A particle in a convex heptagon

The vertices are A(0, 0), B(5, 0), C(6, 1), D(6, 3), E(5, 4), F(4, 4) and G(0, 3). Bound the lowest eigenvalue λ of the continuum −∇² with hard walls.

Bounds are rounded outwards (lower ones down, upper ones up), and mean energies are rounded up. Gaps and errors come from the printed bounds.

Each side has a linear function d that vanishes on it, and a point's distance from it is d/|∇d|.

side | function | length | value at (3, 2) | length/distance
AB | d₁ = y | 5 | 2 | 5/2
BC | d₂ = y + 5 − x | √2 | 4 | 1/2
CD | d₃ = 6 − x | 2 | 3 | 2/3
DE | d₄ = 9 − x − y | √2 | 4 | 1/2
EF | d₅ = 4 − y | 1 | 2 | 1/2
FG | d₆ = x + 12 − 4y | √17 | 7 | 17/7
GA | d₇ = x | 3 | 3 | 1

The area is S = 21, the perimeter P = 17.952, and the last column adds up to Q = 8.0952. As 4d₁ + d₃ + d₆ = 18, the inradius is R ≤ 18/(4 + 1 + √17) ≤ 1.974. With j = 2.4048255… the first zero of J₀, the classical inequalities for convex regions give:

name | inequality | bound
Hersch | λ ≥ (π/2R)² | 0.6332
Makai | λ ≥ (πP/4S)² | 0.4507
Faber–Krahn | λ ≥ πj²/S | 0.8651
Pólya–Szegő | λ ≤ j²Q/2S | 1.115
Pólya | λ ≤ (πP/2S)² | 1.804

Next, |∇ψ|² = (∂yψ)² + (∂xψ)². The longest chords in these directions are 4×(0, 1) (between F and (4, 0)) and 6×(1, 0) (between G and D). On a chord t×v, the squared derivative along v costs at least π²/t², so λ ≥ π²(1/16 + 1/36) ≥ 0.8910.

Barta's bound is the infimum of −∇²φ/φ for a positive φ. With φ = d₁ d₃^0.8 d₄^0.3 d₅^0.2 d₆^0.8 d₇^0.8 that ratio is

0.16/d₃² + 0.42/d₄² + 0.16/d₅² + 2.72/d₆² + 0.16/d₇² + 0.6/(d₁d₄) + 0.4/(d₁d₅) + 6.4/(d₁d₆) − 0.48/(d₃d₄) + 1.28/(d₃d₆) + 1.28/(d₃d₇) − 0.12/(d₄d₅) − 1.44/(d₄d₆) + 0.48/(d₄d₇) − 1.28/(d₅d₆) − 1.28/(d₆d₇).

Exact Bernstein coefficients on 13 triangles show it to be at least 0.762. At (3.5, 2.1), where d = (2.1, 3.6, 2.5, 3.4, 1.9, 7.1, 3.5), it is 0.7644. This bound is below Faber–Krahn's.

Crouzeix–Raviart elements prove λ₂ ≥ 1.87, so Temple's bound is mean − variance/(1.87 − mean). The trial states are d₁d₂d₃d₄d₅d₆d₇ times a polynomial. The mean energy and variance below belong to the polynomial that is best for Temple, and Rayleigh's upper bound has its own.

degree | terms | mean | variance | Temple | Rayleigh | gap/Rayleigh | time
0 | 1 | 1.395 | 0.870 | no bound | 1.395 | – | 10 ms
1 | 3 | 1.178 | 0.419 | 0.572 | 1.139 | 50% | 10 ms
2 | 6 | 1.187 | 0.385 | 0.623 | 1.076 | 42% | 20 ms
4 | 15 | 1.264 | 0.275 | 0.810 | 1.033 | 22% | 30 ms
6 | 28 | 1.292 | 0.222 | 0.907 | 1.019 | 11% | 50 ms
8 | 45 | 1.299 | 0.199 | 0.950 | 1.0145 | 6.4% | 90 ms

Lehmann–Goerisch with 691 quintic finite-element functions gives 1.011341 ≤ λ ≤ 1.011345. Measured from the latter, Temple's error at degree 8 is about 19 times Rayleigh's. At F, with 166.0°, ψ grows as r^1.08, but these polynomials as r².